4-state Potts model on the stuffed kagome lattice, with J₁, J₁′, J₂ and J₂′

The infinite stuffed kagome lattice consists of the integer points (x, y), of type A where x and y are both even and B elsewhere, with metric R² = x² + xy + y². Each site has one of 4 colours s, and H = Σ J δ(sᵢ, sⱼ), counting each pair once, with couplings labelled by symmetry class.

class | R² | example | pairs per site
1 | 1 | (0,0) to (1,0), A–B | 3/2
1′ | 1 | (1,0) to (0,1), B–B | 3/2
2 | 3 | (0,0) to (1,1), A–B | 3/2
2′ | 3 | (−1,0) to (0,1), B–B | 3/2

Bound the ground-state energy per site, E₀, for (J₁, J₁′, J₂, J₂′) = (−4, −4, 3, 3), (−5, 2, 2, 2), (−4, 3, 1, 1) and (3, 1, −1, 1).

With spatial averages P = ⟨δ(sᵢ, sⱼ)⟩, the energy per site is E = (3/2)J₁P₁ + (3/2)J₁′P₁′ + (3/2)J₂P₂ + (3/2)J₂′P₂′. An inequality that holds in every state of a small cluster can be averaged over all the cluster's symmetry images. That makes it a linear constraint on these moments in any configuration, periodic or not. Below, a, b, c, … are the values on a cluster's sites, in order, and brackets give the classes of their pairs. Each step adds a constraint that the last optimum violates, and minimizes E again. The steps were picked from a wider search, with the final certificate known.

For (−4, −4, 3, 3), E = −6P₁ − 6P₁′ + (9/2)P₂ + (9/2)P₂′. Term by term, E ≥ −12 at the moments (P₁, P₁′, P₂, P₂′) = (1, 1, 0, 0).
On the triangle a (0,0), b (1,0), c (1,1) [ab in class 1; bc in 1′; ac in 2], weights 1, −1, 1 give ⟨Σ N²⟩ = 3 − 2P₁ − 2P₁′ + 2P₂ ≥ 1, or L₁ = 1 − P₁ − P₁′ + P₂ ≥ 0. Here N is the total weight of the sites of one colour, and 4 integers with a given sum have the least Σ N² when as equal as possible. It was −1 at the last optimum; now linear programming gives E ≥ −15/2 at (1, 1, 1, 0).
On the triangle a (−1,0), b (0,0), c (0,1) [ab, bc in 1; ac in 2′], weights 1, −1, 1 give ⟨Σ N²⟩ = 3 − 4P₁ + 2P₂′ ≥ 1, or L₂ = 1 − 2P₁ + P₂′ ≥ 0. It was −1; now E ≥ −27/4 at (1/2, 1, 1/2, 0).
On (1,0), (−1,1), (0,1) [ac, bc in 1′; ab in 2′], weights 1, 1, −1 give ⟨Σ N²⟩ = 3 − 4P₁′ + 2P₂′ ≥ 1, or L₃ = 1 − 2P₁′ + P₂′ ≥ 0. It was −1; now E ≥ −6 at (1/2, 1/2, 0, 0).
On the centred triangle a (2,−1), b (0,0), c (1,0), d (1,1) [bc in 1; ac, cd in 1′; ab, bd in 2; ad in 2′], weights 1, 1, −1, 1 give ⟨Σ N²⟩ = 4 − 2P₁ − 4P₁′ + 4P₂ + 2P₂′ ≥ 1+1, or L₄ = 1 − P₁ − 2P₁′ + 2P₂ + P₂′ ≥ 0. It was −1/2; now E ≥ −5 at (2/3, 2/3, 1/3, 1/3).
The certificate is E + 5 = (1/2)L₁ + (7/4)L₂ + (3/4)L₃ + 2L₄, in which no term is negative. From above, a search of periodic cells suggests colour 1 where y ≡ 0, 3 mod 4; otherwise colour 2 (8-site cell). Per cell 8 of 12, 8 of 12, 4 of 12 and 4 of 12 pairs are alike, which matches the optimum, so E₀ = −5.
Relative to the ordering energy (a uniformly random configuration’s energy minus this one’s), −3/4 + 5 = 17/4, the gap went 165%, 59%, 41%, 24%, 0, and dropping one constraint reopens it to 5.9% (L₁), 41% (L₂), 15% (L₃) or 24% (L₄). For general couplings the multipliers are (−2J₁ − 2J₁′ − J₂ − 4J₂′)/2 on L₁, (J₁′ + 2J₂′ − 2J₁ − J₂)/4 on L₂, (−3J₁′ − 3J₂)/4 on L₃ and (J₁ + J₁′ + 2J₂ + 2J₂′)/2 on L₄. Varying J₂′ alone, the proof holds for 1 ≤ J₂′ ≤ 13/4. Below 1 the structure is beaten by colour 1 everywhere, with moments (1, 1, 1, 1).

For (−5, 2, 2, 2), E = −(15/2)P₁ + 3P₁′ + 3P₂ + 3P₂′. With L₁ to L₄, E ≥ −9/2 at (1, 0, 0, 1).
On (0,0), (1,0), (0,1) [ab, ac in 1; bc in 1′], weights −1, 1, 1 give ⟨Σ N²⟩ = 3 − 4P₁ + 2P₁′ ≥ 1, or L₅ = 1 − 2P₁ + P₁′ ≥ 0. It was −1; now E ≥ −15/4 at (1/2, 0, 0, 0).
On the rhombus a (0,0), b (1,0), c (−1,1), d (0,1) [ab, ac, ad in 1; bd, cd in 1′; bc in 2′], weights −1, 1, 1, 1 give ⟨Σ N²⟩ = 4 − 6P₁ + 4P₁′ + 2P₂′ ≥ 1+1, or L₆ = 1 − 3P₁ + 2P₁′ + P₂′ ≥ 0. It was −1/2; now E ≥ −3 at (2/3, 1/3, 0, 1/3).
On (0,0), (1,0), (2,0) [ab, bc in 1; ac in a further class 3′, with R² = 4], weights 1, −1, 1 give ⟨Σ N²⟩ = 3 − 4P₁ + 2P₃′ ≥ 1, or 1 − 2P₁ + P₃′ ≥ 0. On a (1,−1), b (0,0), c (2,0), d (0,1) [ab, bd in 1; ac, cd in 2; ad in 2′; bc in 3′], weights 1, −1, 1, 1 give ⟨Σ N²⟩ = 4 − 4P₁ + 4P₂ + 2P₂′ − 2P₃′ ≥ 1+1, or 1 − 2P₁ + 2P₂ + P₂′ − P₃′ ≥ 0. Adding these two cancels P₃′ and leaves L₇ = 2 − 4P₁ + 2P₂ + P₂′ ≥ 0. It was −1/3, but (1/2, 1/4, 0, 0) still reaches −3.
On the centred triangle a (1,−1), b (−1,0), c (0,0), d (0,1) [ac, bc, cd in 1; ab, ad, bd in 2′], weights 1, 1, −1, 1 give ⟨Σ N²⟩ = 4 − 6P₁ + 6P₂′ ≥ 1+1, or L₈ = 1 − 3P₁ + 3P₂′ ≥ 0. It was −1/2; now E ≥ −17/6 at (5/9, 2/9, 0, 2/9).
The certificate is E + 17/6 = (3/2)L₆ + (1/2)L₇ + (1/3)L₈ + 2P₂. Take colour 1 at (−2,0), (−1,0), (0,0), (1,0), (0,1), (1,4), (1,5); colour 2 at (2,−1), (3,−1), (2,0), (5,0), (6,0), (7,0), (2,1), (6,1), (2,2), (3,2), (−2,3), (2,3); colour 3 at (1,−2), (2,−2), (1,−1), (3,0), (4,0), (−2,1), (−1,1), (3,1), (7,1), (−2,2), (0,3), (1,3), (0,4), (1,7); otherwise colour 4, with periods (4,4), (−4,8) (48-site 2√3×2√3 cell). Per cell 40 of 72, 16 of 72, 0 of 72 and 16 of 72 pairs are alike, which matches the optimum, so E₀ = −17/6.
Relative to the ordering energy, 3/8 + 17/6 = 77/24, the gap went 52%, 29%, 5.2%, 5.2%, 0, and dropping one constraint reopens it to 13% (L₆), 5.2% (L₇) or 5.2% (L₈). As P₁ = 5/9 − (1/3)L₇ + (1/9)L₈ + (2/3)P₂, any configuration within ε of E₀ has 5/9 − (2/3)ε ≤ P₁ ≤ 5/9 + (1/3)ε.

For (−4, 3, 1, 1), E = −6P₁ + (9/2)P₁′ + (3/2)P₂ + (3/2)P₂′. With L₁ to L₈, E ≥ −9/4 at (1/2, 0, 0, 1/2).
The certificate is E + 9/4 = (3/4)L₅ + (3/2)L₆ + (3/4)P₁′ + (3/2)P₂. Take colour 1 at (0,0), (1,0), (3,1), (0,3); colour 2 at (0,1), (0,2), (1,2), (3,3); colour 3 at (2,0), (3,0), (1,1), (2,3); otherwise colour 4, with periods (4,0), (0,4) (16-site 2×2 cell). Per cell 12 of 24, 0 of 24, 0 of 24 and 12 of 24 pairs are alike, which matches the optimum, so E₀ = −9/4.
Relative to the ordering energy, 3/8 + 9/4 = 21/8, dropping one constraint reopens the gap to 9.5% (L₅) or 19% (L₆). The simpler choice of colour 1 at (1,1), (1,3); colour 2 at (0,0), (1,0); colour 3 at (0,2), (1,2); otherwise colour 4, with periods (2,0), (−2,4) (8-site cell) has moments (1/3, 0, 0, 0), so the certificate's nonzero term is L₅ = 1/3, and it lies (3/4)·(1/3) = 1/4 above the lower bound.

For (3, 1, −1, 1), E = (9/2)P₁ + (3/2)P₁′ − (3/2)P₂ + (3/2)P₂′. With L₁ to L₈, E ≥ −3/2 at (0, 0, 1, 0).
On (2,0), (0,1), (1,2) [ab, ac in 2; bc in 2′], weights −1, 1, 1 give ⟨Σ N²⟩ = 3 − 4P₂ + 2P₂′ ≥ 1, or L₉ = 1 − 2P₂ + P₂′ ≥ 0. It was −1; now E ≥ −3/4 at (0, 0, 1/2, 0).
On a (0,0), b (1,0), c (2,0), d (0,1), e (1,1), f (2,1), g (0,2), k (1,2), l (2,2), with [ab] for δ(a, b), add these lines, whose means follow the arrows:
  3([bc] + [cf] + [dg] + [gk]) + [ab] + [ad] + [ce] + [eg] + [fl] + [kl] → 18P₁
  [bd] + [be] + [de] + [ef] + [ek] + [fk] → 6P₁′
  [ae] + [el] − 2([bg] + [cd] + [ck] + [fg]) → −6P₂
  3([bf] + [dk]) → 6P₂′
  [ac] + [ag] + [cl] + [gl] − 4[cg] → 0, in class 3′
Over 4⁹ states the least sum is −2, so L₁₀ = 1 + 9P₁ + 3P₁′ − 3P₂ + 3P₂′ ≥ 0. It was −1/2; now E ≥ −1/2 at (0, 0, 2/3, 1/3).
The certificate is E + 1/2 = (1/2)L₁₀. Take colour 1 at (0,0), (1,2); colour 2 at (0,1), (0,3); colour 3 at (1,0), (0,2); otherwise colour 4, with periods (2,0), (−2,4) (8-site cell). Per cell 0 of 12, 0 of 12, 4 of 12 and 0 of 12 pairs are alike, and the moments are (0, 0, 1/3, 0), so E₀ = −1/2.
Relative to the ordering energy, 3/2 + 1/2 = 2, the gap went 50%, 13%, 0, and dropping one constraint reopens it to 13% (L₁₀). The simpler choice of colour 1 at (1,1); colour 2 at (0,1); colour 3 at (1,0); otherwise colour 4, with periods (2,0), (0,2) (4-site cell) has moments (0, 0, 0, 0), so the certificate's nonzero term is L₁₀ = 1, and it lies (1/2)·1 = 1/2 above the lower bound.

The searches whose results were kept took 0.3 s.